Which orbitals give the best lower bound from a few operators: 6 electrons in 5 orbitals of [CH₂=CH···H···CH₂CH₃]⁻ with H1 2.37 Å from C2 and 1.09 Å from C7

The reacting complex [CH₂=CH···H···CH₂CH₃]⁻, with H1 2.37 Å from C2 and 1.09 Å from C7, in a straight line. Bond lengths in Å: C7–C8 1.52. We keep 6 electrons in 5 localized RHF/cc-pVDZ orbitals, and freeze the other 28. Filled in the mean field: 1 = σ(C7–C8), 2 = σ(H1–C7), 3 = sp(C2). Empty: 4 = σ*(C7–C8), 5 = σ*(H1–C7).

Let a_p and b_p remove an up and a down electron from orbital p, and E_pq = a_p†a_q + b_p†b_q. Then H = Σ h_pq E_pq + ½ Σ (pq|rs) (E_pq E_rs − δ_qr E_ps) is defined by these rounded integrals, with h_pq = h_qp and (pq|rs) = (qp|rs) = (rs|pq). Any others are set to zero. That can drop small repulsion integrals, apart from their mean field, which we add to h. With that and the rounding, this H is only a model of the active space. Energies are in millihartree.
h11 = −2359, h22 = −2421, h33 = −1467, h44 = −1468, h55 = −1524, h12 = −146, h13 = 12, h14 = −201, h15 = 60, h23 = −4, h24 = −55, h25 = 70, h34 = 9, h35 = −86, h45 = 36
(11|11) = 693, (11|22) = 408, (11|33) = 162, (11|44) = 623, (11|55) = 391, (22|22) = 699, (22|33) = 237, (22|44) = 426, (22|55) = 627, (33|33) = 571, (33|44) = 163, (33|55) = 273, (44|44) = 614, (44|55) = 408, (55|55) = 623
(12|12) = 17, (14|14) = 149, (15|15) = 15, (23|23) = 4, (24|24) = 22, (25|25) = 148, (35|35) = 23, (45|45) = 20
(11|12) = 13, (11|14) = −4, (11|15) = −7, (11|23) = −16, (11|24) = 29, (11|25) = −87, (11|34) = −5, (11|35) = 32, (11|45) = −5, (22|12) = 24, (22|13) = −4, (22|14) = 97, (22|15) = −22, (22|23) = −15, (22|24) = 8, (22|34) = −3, (22|35) = 51, (22|45) = −11, (33|12) = 4, (33|14) = 14, (33|15) = −7, (33|23) = 10, (33|24) = −2, (33|25) = 45, (33|34) = 6, (33|35) = −61, (33|45) = −7, (44|12) = 9, (44|14) = 7, (44|15) = −4, (44|23) = −18, (44|24) = 21, (44|25) = −95, (44|34) = −4, (44|35) = 34, (55|12) = 15, (55|13) = −4, (55|14) = 95, (55|15) = −16, (55|23) = −6, (55|24) = 2, (55|25) = 29, (55|34) = −2, (55|35) = 46, (55|45) = −6
(12|13) = −2, (12|14) = 9, (12|15) = −14, (12|24) = 16, (12|25) = −4, (12|34) = −2, (12|35) = 2, (12|45) = −14, (13|14) = −2, (13|15) = 2, (13|24) = −2, (13|45) = 2, (14|15) = −2, (14|23) = −7, (14|24) = −4, (14|25) = −39, (14|35) = 10, (14|45) = 3, (15|24) = −13, (15|25) = −3, (15|34) = 2, (15|45) = 16, (23|25) = 19, (24|25) = −5, (24|34) = −3, (24|45) = −17, (25|35) = −2, (25|45) = −7, (34|35) = −2, (34|45) = 2

E₀ is the lowest energy of this finite-basis H for 6 electrons with total spin 0. ⟨H⟩ is linear in the moments γ_pq = ⟨E_pq⟩ and Γ(pq|rs) = ⟨E_pq E_rs⟩ − δ_qr γ_ps, the spin-free one- and two-electron reduced density matrices (RDMs). As H is real, we can take the state to be real, with γ_pq = γ_qp and Γ(pq|rs) = Γ(rs|pq) = Γ(qp|sr). Minimizing ⟨H⟩ over all values of the moments that meet a chosen set of necessary conditions is a semidefinite program, and gives a lower bound (the variational 2-RDM method, or bootstrap).

Our operators are the excitations E_pq, the triplet excitations M_pq = √6 b_p†a_q, the singlet pairs S_pq = b_q a_p + b_p a_q, the triplet pairs T_pq = √6 a_q a_p, the hole pairs S† and T†, and c_p = √2 a_p and c†. The square roots only clear fractions. Averaging a state over all directions of its spin leaves γ and Γ unchanged, so we always do so, for trial states too. Then γ and Γ determine the averages of our operators' products. Normal ordering gives
⟨E_pq†E_rs⟩ = δ_pr γ_qs + Γ(qp|rs)
⟨M_pq†M_rs⟩ = 3δ_pr γ_qs − Γ(qp|rs) − 2Γ(qs|rp)
⟨S_pq†S_rs⟩ = Γ(pr|qs) + Γ(ps|qr)
⟨T_pq†T_rs⟩ = Γ(pr|qs) − Γ(ps|qr)
For holes, add 2δ_pq w_rs + 2δ_rs w_pq − δ_ps w_rq − δ_rq w_ps to each Γ(pq|rs), where w = δ − γ.

The N-representability conditions that we impose are:
- Sum rules, two for the number of electrons and one for the total spin: Σ γ_pp = 6, Σ_r Γ(pq|rr) = 5γ_pq and Σ_r Γ(pr|rq) = −γ_pq.
- Box bounds: 0 ≤ γ_pp ≤ 2, 0 ≤ Γ(pp|qq) ≤ 4, and any other γ is within ±1 and Γ within ±2.
- ⟨A†A⟩ ≥ 0 for each single operator A above.
- The square O†O has ⟨O†O⟩ ≥ 0 for every real combination O of the operators in a chosen basis, so that their moment matrix ⟨A†B⟩ is positive semidefinite. It has a block for each type of operator, and the constant 1 counts as type E. Complete blocks give the P (S, T), Q (S†, T†) and G (E, M) conditions.

This H is small enough to diagonalize, so we do that first. To make a trial state, we take the main kets of the exact lowest state, and optimize and round their amplitudes. This trial state, which we don't normalize, gives an upper bound. In its kets, pq creates the singlet pair a_p†b_q† + a_q†b_p†, and pp creates a_p†b_p†.
ψ = 500|11 22 33⟩ − 42|11 33 55⟩ − 42|22 33 44⟩ − 5|11 22 55⟩ − 5|11 33 44⟩ − 5|12 33 45⟩ − 4|12 33 44⟩ + 4|14 25 33⟩ + 4|33 44 55⟩ − 3|12 33 55⟩ − 3|22 33 55⟩ − 2|11 23 55⟩ − 2|14 22 35⟩
Its energy is U ≈ −7372.705, and its correlation energy, counted from its first ket, is 28. The orbitals hold 1.98, 1.98, 2.00, 0.02 and 0.02 electrons. By the gap we mean U minus the lower bound, and by a gain or loss a rise or fall of the lower bound. We also solve with complete blocks beforehand, and use that bound and E₀ to judge our progress and decide when to stop.

We start with these operators in the basis:
Complete blocks: S, T
The bound is then −7995.

A complete block is the same condition in any orbitals, but a few operators are not, and nor are the box bounds. We add up to 27 operators in these orbitals, and then start again in atom-centred orbitals that span the same space. To set that budget, we made a first run in each set of orbitals, not shown here. Each could go past 15 operators while its gap was still large, but had to stop once it had 27 or more. They added 27 and 30 respectively, and both were cut off with their gaps still large. We took the smallest number, but at least 15. At each step we look for single operators or small groups that would rule out the current minimizer, and shortlist them, mainly by cheap estimates that use ψ. We try each candidate by solving again, and keep the one that raises the bound most per operator. Those that we show or work through are picked afterwards: the winner, and a sample that favours large gains and violations. Choices are made before rounding, and ties or very near ties are broken arbitrarily. Gains, losses and computed bounds follow from the rounded gaps, so a very small gain or loss shows as zero. Moments, matrix entries, weights and other diagnostics are each rounded from unrounded values, so they can disagree in the last digits, or show as zero when small. Numbers are computed in floating point unless they are called proved. Proved bounds are rounded outwards, and the windows between them come from the printed numbers, as do percentages. By the minimizer we mean the optimal moments, taken near their analytic centre if they aren't unique.

The dual solution is a certificate: it writes ⟨H⟩ as the bound plus nonnegative terms, such as weighted squares. A term's slack is its value in ψ, so the slacks add up to the gap and show where the bound, or ψ, falls short. In a tight certificate, an operator's square can therefore have a large weight only if the operator nearly annihilates ψ. A certificate's split into squares isn't unique, so squares that we quote in different places can come from different splits. If a square averages to −v at the minimizer, forcing it up to zero should raise the bound by about kv²/2, where k is its stiffness. A new operator often gains more than that, since it allows other squares too. One extra solve gives the stiffness of every square: 1/k = gᵀ(∇²Φ)⁻¹g, where g is the gradient of that average with respect to the independent moments, and Φ = −μ Σ log det is the interior-point solver's barrier, summed over the blocks and scalar inequalities, at the central path's point with μ = gap/200.

Step 1. The gap is 622. We try 22 candidates, and show 9.
Slack in each block or other part of the certificate, leaving out any that rounds to zero: box bounds 135, single operators 4, S 287, T 196.
(a) The minimizer has Γ(23|33) = −0.75 (0.00 in ψ; coefficient 20 in ⟨H⟩, counting every term with this moment), γ23 = 0.48 (0.00 in ψ; coefficient −8 in ⟨H⟩), γ22 = 1.83, γ33 = 1.98, Γ(22|33) = 3.62, Γ(23|32) = −1.80 and Γ(33|33) = 1.95. For O = M32 − M33,
⟨O†O⟩ = [3γ22 − 2Γ(22|33) − Γ(23|32)] + [3γ33 − 3Γ(33|33)] − 2[3γ23 − 3Γ(23|33)] = 0.05 + 0.09 − 7.38 = −7.24, against less than 0.01 in ψ.
Adding M32 and M33 would give the enlarged matrix the lowest eigenvalue −3.6, whose eigenvector's square has stiffness 11, which suggests a gain of 71. They gain 43.
(b) The minimizer has Γ(23|33) = −0.75 (0.00 in ψ; coefficient 20 in ⟨H⟩) and γ23 = 0.48 (0.00 in ψ; coefficient −8 in ⟨H⟩). For A = S23† and B = S33†,
⟨A†A⟩ = 2 − γ22 − γ33 + Γ(22|33) + Γ(23|32) = 0.01
⟨A†B⟩ = −2γ23 + 2Γ(23|33) = −2.45, ⟨B†B⟩ = 4 − 4γ33 + 2Γ(33|33) = 0
So O = A + B has ⟨O†O⟩ = −4.9, against less than 0.01 in ψ.
Adding S23† and S33† would give eigenvalue −2.4 and stiffness 26, so we expect 75. They gain 49.
(c) The minimizer has Γ(12|33) = 2 (0.01 in ψ; coefficient 8 in ⟨H⟩) and Γ(13|32) = −1.94 (0.00 in ψ; coefficient 0 in ⟨H⟩). For A = T13† and B = T23†,
⟨A†A⟩ = 6 − 3γ11 − 3γ33 + Γ(11|33) − Γ(13|31) = 0
⟨A†B⟩ = −3γ12 + Γ(12|33) − Γ(13|32) = 2.06, ⟨B†B⟩ = 6 − 3γ22 − 3γ33 + Γ(22|33) − Γ(23|32) = 0
So O = A − B has ⟨O†O⟩ = −4.1, against less than 0.01 in ψ.
Adding T13† and T23† would give eigenvalue −2.1 and stiffness 49, so we expect 108. They gain 111.
Gains from other candidates: M11, M21 and M31 → 40; M12 and M15 → 101; M13 and M33 → 9; M21, M31 and M33 → 39; T12† and T15† → 95; T23† and T35† → 96.
We keep T13† and T23†. Since T13† puts an electron into the nearly full sp(C2), it nearly annihilates ψ, and its square averages to only 0.0001 there. The new certificate has T13† in the square of T13† − 0.91 T23†, with weight 43.

Step 2. The gap is 511. We try 23 candidates, and show 11.
Terms with most slack, taking at most one from each block: the square of S25 + 0.85 S15 + 0.84 S23 − 0.81 S22 + … with weight 24 has 109; the square of T35 − 0.36 T23 − 0.23 T34 − 0.16 T24 + … with weight 107 has 97.
(a) The minimizer has Γ(11|23) = 2 (0.00 in ψ; coefficient −32 in ⟨H⟩), γ11 = 1.87, γ33 = 1.93, Γ(11|11) = 1.74, Γ(11|33) = 3.60, Γ(23|32) = −1.70, Γ(23|33) = −0.74 and Γ(33|33) = 1.86. For O = E23 − 0.8 E11 + 0.6 E33,
⟨O†O⟩ = [γ33 + Γ(23|32)] + 0.64[γ11 + Γ(11|11)] + 0.36[γ33 + Γ(33|33)] − 1.6Γ(11|23) + 1.2Γ(23|33) − 0.96Γ(11|33) = 0.23 + 2.31 + 1.36 − 3.20 − 0.89 − 3.46 = −3.65, against 0.18 in ψ.
Adding E11, E23 and E33 would give eigenvalue −1.8 and stiffness 41, so we expect 66. They gain 40.
(b) The minimizer has Γ(22|23) = 1.09 (0.00 in ψ; coefficient −30 in ⟨H⟩), γ23 = 0.47 (0.00 in ψ; coefficient −8 in ⟨H⟩), γ22 = 1.82, Γ(22|22) = 1.64 and Γ(22|33) = 3.55. For O = M32 − 0.7 M33 + 0.6 M22,
⟨O†O⟩ = [3γ22 − 2Γ(22|33) − Γ(23|32)] + 0.49[3γ33 − 3Γ(33|33)] + 0.36[3γ22 − 3Γ(22|22)] − 1.4[3γ23 − 3Γ(23|33)] − 3.6Γ(22|23) + 0.84[Γ(22|33) + 2Γ(23|32)] = 0.06 + 0.10 + 0.19 − 5.08 − 3.92 + 0.13 = −8.52, against less than 0.01 in ψ.
Adding M22, M32 and M33 would give eigenvalue −4.6 and stiffness 10, so we expect 106. They gain 47.
(c) The minimizer has Γ(25|33) = −1.10 (0.00 in ψ; coefficient 90 in ⟨H⟩) and Γ(23|35) = 0.57 (0.00 in ψ; coefficient 0 in ⟨H⟩). For A = T23† and B = T35†,
⟨A†A⟩ = 6 − 3γ22 − 3γ33 + Γ(22|33) − Γ(23|32) = 0
⟨A†B⟩ = 3γ25 + Γ(23|35) − Γ(25|33) = 1.62, ⟨B†B⟩ = 6 − 3γ33 − 3γ55 + Γ(33|55) − Γ(35|53) = 0.08
So O = A − B has ⟨O†O⟩ = −3.2, against 0 in ψ.
Adding T35† would give eigenvalue −1.6 and stiffness 72, so we expect 92. It gains 85.
Gains from other candidates: M12 and M15 → 108; M12, M21 and M31 → 24; M13 and M31 → 1; M21 and M24 → 50; S23† and S33† → 38; T12† → 21; T15† → 8; T34† → 41.
We keep T35†, which puts a triplet pair into sp(C2) and σ*(H1–C7). Since T35† puts an electron into the nearly full sp(C2), it nearly annihilates ψ, and its square averages to about 0 there. The new certificate has T35† in the square of T35† − 0.92 T23† − 0.06 T13†, with weight 50.

Step 3. The gap is 426. We try 22 candidates, and show 9.
(a) The minimizer has Γ(12|12) = −1.63 (0.00 in ψ; coefficient 17 in ⟨H⟩) and Γ(11|23) = 2 (0.00 in ψ; coefficient −32 in ⟨H⟩). For A = M12, B = M21 and C = M31,
⟨A†A⟩ = 3γ22 − 2Γ(11|22) − Γ(12|21) = 0.20
⟨A†B⟩ = −3Γ(12|12) = 4.89, ⟨B†B⟩ = 3γ11 − 2Γ(11|22) − Γ(12|21) = 0.04
⟨A†C⟩ = −3Γ(12|13) = 3.06, ⟨B†C⟩ = −2Γ(11|23) − Γ(12|31) = −3.31, ⟨C†C⟩ = 3γ11 − 2Γ(11|33) − Γ(13|31) = 0.30
So O = A − B − 0.8C has ⟨O†O⟩ = −20, against 0.1 in ψ.
Adding M12, M21 and M31 would give eigenvalue −7.4 and stiffness 1.3, so we expect 36. They gain 23.
(b) The minimizer has Γ(14|33) = 0.66 (0.00 in ψ; coefficient 28 in ⟨H⟩) and Γ(13|34) = −0.47 (0.00 in ψ; coefficient 0 in ⟨H⟩). For A = T13† and B = T34†,
⟨A†A⟩ = 6 − 3γ11 − 3γ33 + Γ(11|33) − Γ(13|31) = 0.05
⟨A†B⟩ = 3γ14 + Γ(13|34) − Γ(14|33) = −1.29, ⟨B†B⟩ = 6 − 3γ33 − 3γ44 + Γ(33|44) − Γ(34|43) = 0.30
So O = A + 0.9B has ⟨O†O⟩ = −2.0, against less than 0.01 in ψ.
Adding T34† would give eigenvalue −1.1 and stiffness 81, so we expect 49. It gains 47.
(c) The minimizer has Γ(22|23) = 1.26 (0.00 in ψ; coefficient −30 in ⟨H⟩), γ22 = 1.94, Γ(22|22) = 1.89, Γ(22|33) = 3.59 and Γ(23|32) = −1.82. For O = M22 + M32,
⟨O†O⟩ = [3γ22 − 3Γ(22|22)] + [3γ22 − 2Γ(22|33) − Γ(23|32)] − 6Γ(22|23) = 0.15 + 0.46 − 7.56 = −6.95, against less than 0.01 in ψ.
Adding M22 and M32 would give eigenvalue −3.5 and stiffness 31, so we expect 190. They gain 62.
Gains from other candidates: E22 and E23 → 45; M21 and M24 → 59; M23 and M32 → 15; M23 and M33 → 21; S23† and S33† → 70; T14† → 0.
We keep T34†, which puts a triplet pair into sp(C2) and σ*(C7–C8).

Step 4. The gap is 379. We try 23 candidates, and show 6.
Slack by part: box bounds 3, single operators 5, S 309, T 62.
Terms with most slack: the square of S23 + 0.87 S25 − 0.71 S22 − 0.58 S55 + … with weight 28 has 119; the square of T45 − 0.4 T12 − 0.35 T15 + 0.34 T14 + … with weight 25 has 35.
The off-diagonal moments that lower the minimizer's energy most, relative to ψ, are Γ(25|33) = −0.71 (0.00 in ψ; coefficient 90 in ⟨H⟩), Γ(11|23) = 2 (0.00 in ψ; coefficient −32 in ⟨H⟩) and Γ(33|35) = 0.52 (0.00 in ψ; coefficient −122 in ⟨H⟩).
add | lowest eigenvector of the enlarged matrix | eigenvalue −v | eigenvector's square in ψ | k | kv²/2 | gain
M12, M21 | 0.7 M12 − 0.7 M21 | −5.5 | 0.05 | 2.3 | 35 | 21
M22, M32 | 0.7 M22 + 0.7 M32 | −3.5 | <0.01 | 26 | 159 | 62
S23†, S25† | 0.7 S25† + 0.7 S23† | −0.72 | 0.001 | 350 | 91 | 66
S23†, S33† | 0.7 S33† + 0.7 S23† | −3.3 | <0.01 | 44 | 240 | 74
T24† | 0.7 T24† + 0.5 T34† + 0.5 T13† − 0.1 T23† + … | −1.6 | 0.02 | 28 | 36 | 29
T25† | 0.7 T25† + 0.7 T35† − 0.2 T23† + 0.06 T13† + … | −1.2 | <0.01 | 28 | 20 | 26
We keep S23† and S33†. The new certificate has S33† in the square of S33† + 0.22 S23†, with weight 103.

Step 5. The gap is 305. We try 25 candidates, and show 12.
(a) The minimizer has Γ(12|33) = 1.18 (0.01 in ψ; coefficient 8 in ⟨H⟩). For A = M13 and B = M23,
⟨A†A⟩ = 3γ33 − 2Γ(11|33) − Γ(13|31) = 0
⟨A†B⟩ = −2Γ(12|33) − Γ(13|32) = −2.83, ⟨B†B⟩ = 3γ33 − 2Γ(22|33) − Γ(23|32) = 0
So O = A + B has ⟨O†O⟩ = −5.7, against 0.08 in ψ.
Adding M13 and M23 would give eigenvalue −2.8 and stiffness 27, so we expect 106. They gain 27.
(b) The minimizer has Γ(33|35) = 0.29 (0.00 in ψ; coefficient −122 in ⟨H⟩), Γ(33|33) = 1.63 (2.00 in ψ), γ33 = 1.81, γ35 = −0.08, γ55 = 0.18, Γ(33|55) = 0.15 and Γ(35|53) = 0.13. For O = S33† − 0.8 S35†,
⟨O†O⟩ = [4 − 4γ33 + 2Γ(33|33)] + 0.64[2 − γ33 − γ55 + Γ(33|55) + Γ(35|53)] − 1.6[2Γ(33|35) − 2γ35] = 0.02 + 0.19 − 1.18 = −0.97, against less than 0.01 in ψ.
Adding S35† would give eigenvalue −0.66 and stiffness 170, so we expect 37. It gains 41.
Gains from other candidates: E12 and E13 → 36; E12, E21 and E31 → 58; E21 and E31 → 38; M12 and M21 → 19; M12, M21 and M32 → 27; S13† → 19; S14† → 3; S15† → 5; S24† → 2; T12† → 32.
We keep S35†, which puts a singlet pair into sp(C2) and σ*(H1–C7). The new certificate has S35† in the square of S35† − 0.95 S33† + 0.87 S23†, with weight 49, and its cross terms with S35† supply 86 of the coefficient 90 of Γ(25|33) in ⟨H⟩.

In tables, O combines the new operators, and perhaps some already in the basis, so that its square has a negative average at the minimizer.

Steps 6 to 22, showing only what we keep:
step | gap | add | O | ⟨O†O⟩ | in ψ | gain
6 | 264.3 | T24† | T24† + T34† | −3.9 | 0.04 | 61.2
7 | 203.1 | S13† | S13† − S23† | −3.2 | <0.01 | 24.3
8 | 178.8 | S11†, S22† | S11† + S22† | −7.4 | 0.07 | 34.1
9 | 144.7 | S25† | S22† + S25† | −0.63 | 0.030 | 17.8
10 | 126.9 | S12† | S12† + S33† | −2.9 | <0.01 | 15.7
11 | 111.2 | S24† | S12† + S24† | −1.0 | 0.02 | 35.3
12 | 75.9 | S14† | S14† + S22† | −0.59 | 0.030 | 17.6
13 | 58.3 | S44† | S11† + 0.2 S44† | −0.15 | 0.053 | 14.1
14 | 44.2 | S55† | S22† + 0.2 S55† | −0.10 | 0.054 | 9.8
15 | 34.4 | E14, E32, E52 | E14 − 0.9 E32 − 0.2 E52 | −0.86 | 0.075 | 12.1
16 | 22.33 | E41 | E14 + 0.1 E41 − 0.1 E52 | −0.027 | 0.012 | 7.37
17 | 14.96 | E53 | E14 + 0.2 E53 | −0.039 | 0.089 | 3.68
18 | 11.28 | E25 | E25 − 0.9 E14 + 0.2 E52 − 0.1 E41 | −0.074 | 0.018 | 2.63
19 | 8.65 | S34† | S12† − S34† | −0.27 | 0.002 | 1.36
20 | 7.29 | T15† | T15† + T23† | −0.92 | 0.044 | 0.98
21 | 6.31 | S15† | S15† − 0.8 S22† | −0.14 | 0.032 | 0.70
22 | 5.61 | S45† | S12† + 0.2 S22† − 0.1 S45† | −0.0061 | 0.011 | 0.42

With 27 operators added, the bound is −7377.90 and the gap is 5.19.

The sum-of-squares certificate for the conditions that we chose, rounded to rational numbers and verified in exact arithmetic, proves E₀ ≥ −7377.90. These are some of its main squares:
weight | operator | slack
421 | E14 + 0.09 E41 − 0.06 E25 − 0.03 E52 + … | 0.2
318 | E25 + 0.09 E52 − 0.04 E32 − 0.03 E41 + … | 0.1
136 | S22† + 0.14 S25† + 0.11 S35† + 0.11 S23† + … | 0.2
To see why E14 and E41 go together, note that E14|22 33 44⟩ = E41|11 22 33⟩. These kets have amplitudes −42 and 500 in ψ, so they cancel in E14 + 0.084 E41. Its square averages to 0.0016 in ψ, against 0.016 for E14 alone.
Note that E25|11 33 55⟩ = E52|11 22 33⟩. These kets have amplitudes −42 and 500 in ψ, so they cancel in E25 + 0.084 E52. Its square averages to 0.0014 in ψ, against 0.015 for E25 alone.

With the trial state, we have proved −7377.90 ≤ E₀ ≤ −7372.70, a window of 5.20, or 19% of ψ's correlation energy. Our earlier diagonalization gave E₀ ≈ −7372.82, so the lower bound is off by 5.08 and the upper by 0.12.

Now take atom-centred orbitals. In terms of the first set of orbitals χ, they are:
1 = sp(C7→C8) ≈ 0.69χ1 + 0.72χ4
2 = sp(C8→C7) ≈ 0.72χ1 − 0.69χ4
3 = s(H1) ≈ 0.63χ2 + 0.14χ3 + 0.77χ5
4 = sp(C7→H1) ≈ 0.78χ2 − 0.10χ3 − 0.62χ5
5 = sp(C2) ≈ 0.98χ3 − 0.17χ5
The integrals are rounded afresh, so E₀ may change a little:
h11 = −2096, h22 = −1731, h33 = −1828, h44 = −2145, h55 = −1441, h12 = −452, h13 = −40, h14 = −147, h15 = 7, h23 = −32, h24 = −60, h25 = −2, h34 = −412, h35 = −56, h45 = 42
(11|11) = 788, (11|22) = 489, (11|33) = 377, (11|44) = 638, (11|55) = 171, (22|22) = 787, (22|33) = 260, (22|44) = 367, (22|55) = 146, (33|33) = 815, (33|44) = 499, (33|55) = 291, (44|44) = 784, (44|55) = 196, (55|55) = 596
(12|12) = 15, (13|13) = 6, (14|14) = 64, (24|24) = 5, (34|34) = 17, (35|35) = 6
(11|12) = 20, (11|13) = 18, (11|14) = 26, (11|15) = 2, (11|23) = −4, (11|24) = 4, (11|34) = −21, (11|35) = −13, (11|45) = 3, (22|12) = 20, (22|13) = 12, (22|14) = 21, (22|23) = −6, (22|24) = −17, (22|25) = −3, (22|34) = −6, (22|35) = −5, (33|12) = −2, (33|13) = −18, (33|14) = 24, (33|23) = −2, (33|24) = 12, (33|34) = 32, (33|35) = −29, (33|45) = −8, (44|12) = −7, (44|13) = 7, (44|14) = 29, (44|15) = 2, (44|23) = −3, (44|24) = 17, (44|34) = 4, (44|35) = −21, (55|13) = −7, (55|14) = 7, (55|24) = 4, (55|35) = −2, (55|45) = 11
(12|14) = 6, (12|24) = −2, (13|14) = −5, (13|34) = −2, (14|24) = −3, (14|34) = 7, (34|35) = −4, (34|45) = −2

As before, we first diagonalize H, solve with complete blocks, and make a trial state:
ψ = 200|12 44 55⟩ + 191|12 34 55⟩ + 185|22 44 55⟩ + 163|22 34 55⟩ + 154|11 34 55⟩ + 154|11 44 55⟩ + 123|12 33 55⟩ + 108|11 33 55⟩ + 99|22 33 55⟩ + 48|12 35 44⟩ + 46|22 35 44⟩ − 41|12 33 45⟩ − 37|22 33 45⟩ + 35|11 35 44⟩ − 33|11 33 45⟩ + 7|12 33 44⟩ + 7|14 23 55⟩ + 7|22 33 44⟩ − 6|11 22 55⟩ − 6|24 33 55⟩ + 5|11 33 44⟩ − 5|14 33 55⟩ + 4|11 25 44⟩ − 4|14 22 55⟩ − 4|15 22 44⟩ − 4|33 44 55⟩ + 3|11 25 34⟩ − 3|13 22 55⟩ + 3|13 44 55⟩ − 3|15 22 34⟩
Its energy is U ≈ −7370.338, and its correlation energy, counted from the determinant of its most occupied natural orbitals, is 28. The orbitals hold 0.96, 1.04, 0.84, 1.22 and 1.94 electrons.

With the same starting basis, the bound is −8249.

Steps 1 to 4, showing only what we keep:
step | gap | add | O | ⟨O†O⟩ | in ψ | gain
1 | 879 | M13, M23 | M13 + M23 | −6.6 | 0.04 | 364
2 | 515 | M45 | M45 + 0.9 M13 + 0.9 M23 | −7.2 | 2.3 | 47
3 | 468 | M15, M25, M35 | M15 + 0.9 M25 + 0.8 M45 + 0.7 M35 | −12 | 0.2 | 122
4 | 346 | M24 | M24 + 0.6 M13 | −1.2 | 0.58 | 47

Step 5. The gap is 299.4. We try 23 candidates, and show 8.
Slack by part: single operators 24, M 20, S 211, T 44.
Terms with most slack: the square of S45 − 0.84 S44 + 0.68 S35 + 0.55 S25 + … with weight 17 has 111; the square of T14 − 0.55 T24 − 0.44 T12 + 0.36 T23 + … with weight 32 has 23.
(a) The minimizer has Γ(22|44) = 1.78 (1.29 in ψ) and Γ(12|23) = 0.47 (0.01 in ψ; coefficient 0 in ⟨H⟩). For A = M13, B = M24, C = M22 and D = M15,
⟨A†A⟩ = 3γ33 − 2Γ(11|33) − Γ(13|31) = 1.42
⟨A†B⟩ = −2Γ(12|43) − Γ(13|42) = −1.02, ⟨B†B⟩ = 3γ44 − 2Γ(22|44) − Γ(24|42) = 0.83
⟨A†C⟩ = −2Γ(12|23) − Γ(13|22) = −1.14, ⟨B†C⟩ = 3γ24 − 3Γ(22|24) = −0.08, ⟨C†C⟩ = 3γ22 − 3Γ(22|22) = 2.73
⟨A†D⟩ = 3γ35 − 2Γ(11|35) − Γ(13|51) = 0.81, ⟨B†D⟩ = −2Γ(12|45) − Γ(15|42) = −0.18, ⟨C†D⟩ = −2Γ(12|25) − Γ(15|22) = 0.17, ⟨D†D⟩ = 3γ55 − 2Γ(11|55) − Γ(15|51) = 2.58
So O = A + 0.9B + 0.4C − 0.3D has ⟨O†O⟩ = −0.47, against 0.37 in ψ.
Adding M22 would give eigenvalue −0.43 and stiffness 44, so we expect 4.1. It gains 9.0.
(b) The minimizer has Γ(25|54) = −1.16 (0.00 in ψ; coefficient 0 in ⟨H⟩) and Γ(15|53) = −1.18 (−0.01 in ψ; coefficient 0 in ⟨H⟩). For A = M55, B = M24 and C = M13,
⟨A†A⟩ = 3γ55 − 3Γ(55|55) = 0.63
⟨A†B⟩ = −Γ(24|55) − 2Γ(25|54) = 1.87, ⟨B†B⟩ = 3γ44 − 2Γ(22|44) − Γ(24|42) = 0.83
⟨A†C⟩ = −Γ(13|55) − 2Γ(15|53) = 1.77, ⟨B†C⟩ = −2Γ(12|43) − Γ(13|42) = −1.02, ⟨C†C⟩ = 3γ33 − 2Γ(11|33) − Γ(13|31) = 1.42
So O = A − 0.9B − 0.7C has ⟨O†O⟩ = −5.1, against 0.50 in ψ.
Adding M55 would give eigenvalue −2.7 and stiffness 9.2, so we expect 34. It gains 42.7.
Gains from other candidates: E51 and E54 → 37.6; M21 → 11.8; M34, M54 and M55 → 109.2; M41 → 2.8; M54 → 4.5; S15†, S45† and S55† → 57.5.
We keep M55, which flips the spin in sp(C2). Note that M55|12 35 44⟩ = M45|12 34 55⟩. These kets have amplitudes 48 and 191 in ψ, so they cancel in M55 − 0.25 M45. Its square averages to 0.0066 in ψ, against 0.18 for M55 alone. The new certificate has M55 in the square of M13 + 0.95 M24 − 0.61 M55 + 0.17 M45 + …, with weight 19, and its cross terms with M55 supply 12 of the coefficient 22 of Γ(45|55) in ⟨H⟩.

Step 6. The gap is 256.7. We try 22 candidates, and show 8.
(a) The minimizer has Γ(13|14) = −0.55 (0.00 in ψ; coefficient −10 in ⟨H⟩) and Γ(13|24) = −0.64 (0.01 in ψ; coefficient 0 in ⟨H⟩). For A = M23, B = M13 and C = M41,
⟨A†A⟩ = 3γ33 − 2Γ(22|33) − Γ(23|32) = 1.24
⟨A†B⟩ = −2Γ(12|33) − Γ(13|32) = −1.39, ⟨B†B⟩ = 3γ33 − 2Γ(11|33) − Γ(13|31) = 1.58
⟨A†C⟩ = −2Γ(13|24) − Γ(14|23) = 1.95, ⟨B†C⟩ = −3Γ(13|14) = 1.66, ⟨C†C⟩ = 3γ11 − 2Γ(11|44) − Γ(14|41) = 1.76
So O = A + 0.9B − 0.9C has ⟨O†O⟩ = −4.8, against 1.0 in ψ.
Adding M41 would give eigenvalue −3.2 and stiffness 8.2, so we expect 42. It gains 22.8.
(b) The minimizer has γ45 = 0.32 (−0.21 in ψ; coefficient 84 in ⟨H⟩) and Γ(34|53) = 0.99 (0.35 in ψ; coefficient −8 in ⟨H⟩). For A = T34† and B = T35†,
⟨A†A⟩ = 6 − 3γ33 − 3γ44 + Γ(33|44) − Γ(34|43) = 0
⟨A†B⟩ = −3γ45 + Γ(33|45) − Γ(34|53) = −2.06, ⟨B†B⟩ = 6 − 3γ33 − 3γ55 + Γ(33|55) − Γ(35|53) = 0
So O = A + B has ⟨O†O⟩ = −4.1, against less than 0.01 in ψ.
Adding T34† and T35† would give eigenvalue −2.1 and stiffness 59, so we expect 130. They gain 76.0.
Gains from other candidates: M32, M41 and M42 → 67.7; M43 → 25.3; M44 → 29.5; M54 → 31.1; S12†, S22† and S44† → 42.9; c3†, c4† and c5† → 76.7.
We keep T34† and T35†.

Step 7. The gap is 180.7. We try 32 candidates, and show 6.
Terms with most slack: the square of S22 + 0.36 S44 − 0.29 S12 + 0.23 S11 + … with weight 65 has 58; the square of T14 − 0.65 T24 + 0.47 T23 − 0.36 T13 + … with weight 49 has 16; the square of S44† with weight 30 has 13.
Off the diagonal, the energy is lowered most by γ14 = 0.09 (−0.01 in ψ; coefficient −294 in ⟨H⟩), Γ(14|14) = −0.45 (−0.01 in ψ; coefficient 64 in ⟨H⟩), Γ(24|44) = −0.47 (0.00 in ψ; coefficient 34 in ⟨H⟩) and γ35 = 0.41 (0.26 in ψ; coefficient −112 in ⟨H⟩).
add | eigenvector | −v | in ψ | k | kv²/2 | gain
E22, E42, E44 | 0.6 E22 − 0.6 E44 − 0.5 E42 | −0.66 | 0.39 | 150 | 33 | 23.9
M22 | 0.6 M13 + 0.5 M24 + 0.5 M22 + 0.3 M23 + … | −0.90 | 0.48 | 33 | 13 | 18.1
M41 | 0.6 M41 − 0.5 M13 − 0.4 M23 − 0.4 M24 + … | −2.1 | 0.68 | 14 | 31 | 20.6
M51 | 0.7 M51 + 0.4 M25 + 0.4 M15 + 0.2 M45 + … | −4.0 | 0.06 | 0.32 | 2.6 | 2.3
M54 | 0.7 M54 − 0.4 M45 − 0.4 M35 + 0.3 M25 + … | −4.8 | 0.11 | 0.29 | 3.3 | 4.1
S12†, S22† | 0.9 S22† + 0.5 S12† | −0.63 | 0.050 | 190 | 38 | 21.6
We keep M41, which moves an electron from sp(C7→C8) to sp(C7→H1) and flips its spin.

Step 8. The gap is 160.1. We try 30 candidates, and show 11.
Slack by part: single operators 24, M 29, S 79, T 28.
(a) The minimizer has Γ(15|45) = 0.40 (0.00 in ψ; coefficient 0 in ⟨H⟩) and Γ(15|35) = 0.36 (0.00 in ψ; coefficient 0 in ⟨H⟩). For A = M51, B = M45 and C = M35,
⟨A†A⟩ = 3γ11 − 2Γ(11|55) − Γ(15|51) = 0
⟨A†B⟩ = −3Γ(15|45) = −1.21, ⟨B†B⟩ = 3γ55 − 2Γ(44|55) − Γ(45|54) = 2.12
⟨A†C⟩ = −3Γ(15|35) = −1.08, ⟨B†C⟩ = −2Γ(34|55) − Γ(35|54) = −2.47, ⟨C†C⟩ = 3γ55 − 2Γ(33|55) − Γ(35|53) = 3.01
So O = A + 0.7B + 0.6C has ⟨O†O⟩ = −2.9, against 0.12 in ψ.
Adding M51 would give eigenvalue −1.8 and stiffness 0.67, so we expect 1.1. It gains 2.8.
(b) The minimizer has Γ(24|34) = −0.22 (0.00 in ψ; coefficient 0 in ⟨H⟩) and Γ(22|44) = 1.81 (1.29 in ψ). For A = M43, B = M24 and C = M13,
⟨A†A⟩ = 3γ33 − 2Γ(33|44) − Γ(34|43) = 0.32
⟨A†B⟩ = −3Γ(24|34) = 0.67, ⟨B†B⟩ = 3γ44 − 2Γ(22|44) − Γ(24|42) = 0.89
⟨A†C⟩ = −Γ(13|34) − 2Γ(14|33) = 0.63, ⟨B†C⟩ = −2Γ(12|43) − Γ(13|42) = −0.96, ⟨C†C⟩ = 3γ33 − 2Γ(11|33) − Γ(13|31) = 1.35
So O = A − 0.9B − 0.7C has ⟨O†O⟩ = −1.6, against 1.1 in ψ.
Adding M43 would give eigenvalue −1.3 and stiffness 31, so we expect 26. It gains 16.3.
(c) The minimizer has Γ(35|45) = −1.06 (−0.02 in ψ; coefficient 0 in ⟨H⟩), γ44 = 1.23, γ55 = 1.81, Γ(33|55) = 1.55, Γ(35|53) = −0.67, Γ(44|55) = 2.18 and Γ(45|54) = −1.04. For O = M54 − 0.7 M35,
⟨O†O⟩ = [3γ44 − 2Γ(44|55) − Γ(45|54)] + 0.49[3γ55 − 2Γ(33|55) − Γ(35|53)] + 4.2Γ(35|45) = 0.37 + 1.47 − 4.45 = −2.61, against 1.7 in ψ.
Adding M54 would give eigenvalue −4.4 and stiffness 0.50, so we expect 4.8. It gains 8.0.
Gains from other candidates: E22 and E44 → 13.3; M12 → 8.1; M44 → 13.9; M53 → 4.8; S12† and S22† → 19.9; T14†, T15† and T45† → 20.6; T24† → 1.1; T25† → 10.1.
We keep M43, which moves an electron from s(H1) to sp(C7→H1) and flips its spin.

Step 9. The gap is 143.8. We try 29 candidates, and show 7.
add | eigenvector | −v | in ψ | k | kv²/2 | gain
M14 | 0.6 M14 + 0.6 M24 + 0.5 M23 − 0.2 M55 + … | −0.47 | 0.15 | 37 | 4.1 | 6.3
M31 | 0.5 M55 − 0.5 M45 − 0.5 M31 − 0.4 M41 + … | −0.41 | 0.10 | 13 | 1.1 | 2.6
M42 | 0.7 M42 − 0.5 M45 − 0.3 M41 + 0.3 M55 + … | −0.49 | 0.16 | 13 | 1.6 | 5.1
M54 | 0.7 M54 + 0.5 M25 + 0.4 M15 − 0.2 M35 + … | −3.0 | 0.12 | 0.53 | 2.4 | 5.2
S12†, S22† | 0.9 S22† + 0.5 S12† | −0.67 | 0.040 | 200 | 45 | 21.1
T12† | 0.7 T12† − 0.6 T35† − 0.4 T34† | −0.17 | <0.001 | 27 | 0.4 | 0.8
T25† | 0.7 T25† + 0.7 T35† − 0.08 T34† | −0.61 | 0.035 | 45 | 8.4 | 5.4
We keep S12† and S22†. The operator S12† + S22† puts an electron into the bonding combination of sp(C7→C8) and sp(C8→C7), φ1 + φ2 (where φ_p is orbital p), which already holds 1.98 electrons. So its square averages to only 0.045 in ψ, against 1.2 for S12† alone. The new certificate has S12† in the square of S22† + 0.62 S12†, with weight 43.

Steps 10 to 22, showing only what we keep:
step | gap | add | O | ⟨O†O⟩ | in ψ | gain
10 | 122.7 | T45† | T34† − 0.9 T45† | −0.54 | 0.002 | 12.6
11 | 110.1 | M44 | M43 − 0.4 M44 − 0.4 M55 | −0.29 | 0.13 | 17.2
12 | 92.9 | T25† | T25† + T35† | −0.86 | 0.069 | 7.9
13 | 85.0 | T23† | T25† + 0.6 T23† | −0.77 | 0.24 | 5.5
14 | 79.5 | M22 | M15 + 0.9 M35 + 0.9 M45 + 0.8 M25 − 0.7 M22 | −1.1 | 1.2 | 7.4
15 | 72.1 | M14 | M24 + 0.8 M14 − 0.8 M55 − 0.3 M35 | −0.63 | 0.12 | 6.0
16 | 66.1 | M34 | M34 + 0.9 M44 | −0.42 | 0.056 | 8.8
17 | 57.3 | M54 | M54 − 0.7 M35 − 0.7 M45 | −6.0 | 0.18 | 7.0
18 | 50.3 | S11† | S11† + 0.7 S12† | −0.23 | 0.041 | 4.9
19 | 45.4 | M42 | M42 + 0.7 M13 − 0.6 M41 + 0.5 M23 | −0.44 | 0.25 | 7.8
20 | 37.6 | M32 | M42 + 0.8 M32 − 0.6 M15 − 0.6 M25 | −0.54 | 0.071 | 3.9
21 | 33.7 | M21 | M21 − 0.7 M22 + 0.6 M54 | −0.18 | 0.072 | 3.0
22 | 30.7 | M11 | M11 + 0.8 M21 + 0.5 M45 + 0.4 M22 + 0.4 M35 | −0.041 | 0.027 | 1.6

With 27 operators added, the bound is −7399.48 and the gap is 29.14.

The sum-of-squares certificate for the conditions that we chose, rounded to rational numbers and verified in exact arithmetic, proves E₀ ≥ −7399.49. These are some of its main squares:
weight | operator | slack
134 | M44 + 0.68 M34 − 0.55 M43 + 0.53 M55 + … | 2.5
117 | S11† + 0.65 S12† − 0.22 S22† | 0.8
104 | S12 − 0.69 S22 − 0.58 S11 − 0.27 S44 + … | 1.0
The operator M44 + 0.8 M34 puts an electron into the bonding combination of sp(C7→H1) and s(H1), φ4 + 0.8φ3, which already holds 1.98 electrons. So its square averages to only 0.038 in ψ, against 1.7 for M44 alone.

With the trial state, we have proved −7399.49 ≤ E₀ ≤ −7370.33, a window of 29.16, or 1.0 times ψ's correlation energy. Our earlier diagonalization gave E₀ ≈ −7370.63, so the lower bound is off by 28.86 and the upper by 0.30.

Each set of orbitals has its own trial state, and complete blocks would leave them gaps of 0.958 and 1.161. So to compare them, we give how far each gap is above that:
operators added, at most | localized orbitals | atom-centred orbitals
0 | 621 | 878
5 | 378 | 467
11 | 143.7 | 158.9
16 | 43.2 | 91.7
22 | 10.32 | 49.1
27 | 4.23 | 27.98